Ground-state energy of a 2:1 mixture of point ions with Z = 1 and 8 in 3 dimensions

Classical point ions of the species P and Q, with charges Z = 1 and 8, fill space in the proportions 2:1. The pair energy is Z_i Z_j/r. A rigid background of charge density −1 neutralizes them, so a formula unit takes the volume 10. Bound E₀, the infimum of the energy per formula unit P₂Q over all periodic arrangements, with any cell.

Bounds are rounded outwards (lower ones down, upper ones up). Gaps and other differences come from the printed bounds.

Spread each charge over a ball of radius a. That can only lower the repulsions, and the smeared system's field energy is nonnegative. Undoing the self-energy and the change in the background's attraction leaves −3Z²/(5a) − 2πZa²/5 per particle (Onsager, Lieb and Narnhofer). With one radius for all, the best volume is ΣZ²/ΣZ = 66/10, so a = 1.164 and E₀ ≥ −51.05 (bounds use the unrounded a). It's better to let each cover just the background that it neutralizes, which gives −0.9Z²/a:
species | a | bound per particle | number
P | 0.62035 | −1.45080 | 2
Q | 1.2407 | −46.42537 | 1
The sum is E₀ ≥ −49.327.

Neutral crystals can coexist as thick slabs, and their energies add. The table gives Ewald energies per particle. It has the pure crystals and the best compounds tried (overall or for this composition), whose free parameters are tuned within a range.
formula | structure type | if unmixed | change | value, at most
P | bcc | – | – | −1.444230
Q | bcc | – | – | −46.215384
PQ | rock salt | −23.829807 | −0.054 | −23.883912
PQ | NiAs (c/a = 1.63) | −23.829807 | −0.052 | −23.882122
P₂Q | AlB₂ (c/a = 0.98) | −16.367948 | −0.040 | −16.407937
P₂Q | MoSi₂ (c/a = 2.2) | −16.367948 | 0.13 | −16.241024
P₂Q | fluorite | −16.367948 | 0.26 | −16.103653
P₆Q | CaB₆ | −7.840109 | −0.0090 | −7.849081
P₁₃Q | NaZn₁₃ | −4.642170 | −0.0039 | −4.646030
The lowest combination with the right composition is P₂Q, with E ≤ −49.2238. Here P₂Q is P6/mmm with a = 2.272 and c/a = 0.984, Q at (0, 0, 0), P at (1/3, 2/3, 1/2). This state is 0.1032 above the better smearing bound. Overlaps account (from unrounded values) for 5.7% (P–Q) and 18.9% (Q–Q), and field energy for the rest.

More generally, replace each pair energy by a smooth h_ij(r) that is no larger. If the matrix of Fourier transforms ĥ_ij(k) is positive semidefinite, the sum of h over all pairs and self-pairs is a sum of squares over k, so keeping k = 0 alone gives E₀ ≥ [Σ n_i n_j ∫(h_ij − v_ij)/10 − Σ n_i h_ii(0)]/2, where n = 2, 1 and v_ij is the true pair energy. A semidefinite program takes h_ij as a Gaussian-smoothed pair energy plus a polynomial in r² times a Gaussian, and interval arithmetic verifies it. Its dual is the relaxed optimum, a set of neighbour shells (uncertified, and counted only above 0.02 neighbours) that no crystal need have. The uniform balls aren't among these functions, which is why a low degree can do worse. The table has the nearest shell of each kind of pair. Gaps are relative to the size of the upper bound.
method | P around P | Q around P | Q around Q | lower bound | gap | seconds (per Gaussian width)
one radius | – | – | – | −51.05 | 3.7% | –
own radii | – | – | – | −49.327 | 0.21% | –
degree 3 | 8.4 at 1.22 | 5.03 at 1.79 | 14.9 at 2.42 | −49.539 | 0.64% | 0.2
degree 7 | 3.03 at 1.15 | 5.78 at 1.73 | 9.86 at 2.32 | −49.2960 | 0.15% | 0.3
degree 15 | 2.37 at 1.12 | 5.76 at 1.72 | 9.58 at 2.32 | −49.2733 | 0.10% | 0.5
degree 25 | 2.41 at 1.12 | 5.74 at 1.72 | 9.57 at 2.32 | −49.2729 | 0.10% | 1.2
So −49.2729 ≤ E₀ ≤ −49.2238. For comparison, P₂Q has 3 P around P at 1.31, 6 Q around P at 1.72 and 2 Q around Q at 2.24.

Do the species mix? For one species with Z = 1 at density 1, the same method proves an energy ε of at least −1.448107 per particle. By scaling, a fully separated state, whatever its crystals, has E ≥ Σ n Z^(5/3) ε ≥ −49.2357, and the pure crystals above give E ≤ −49.1038. No trial state here is below −49.2357, so the bounds only show that mixing saves at most 0.1691 per formula unit.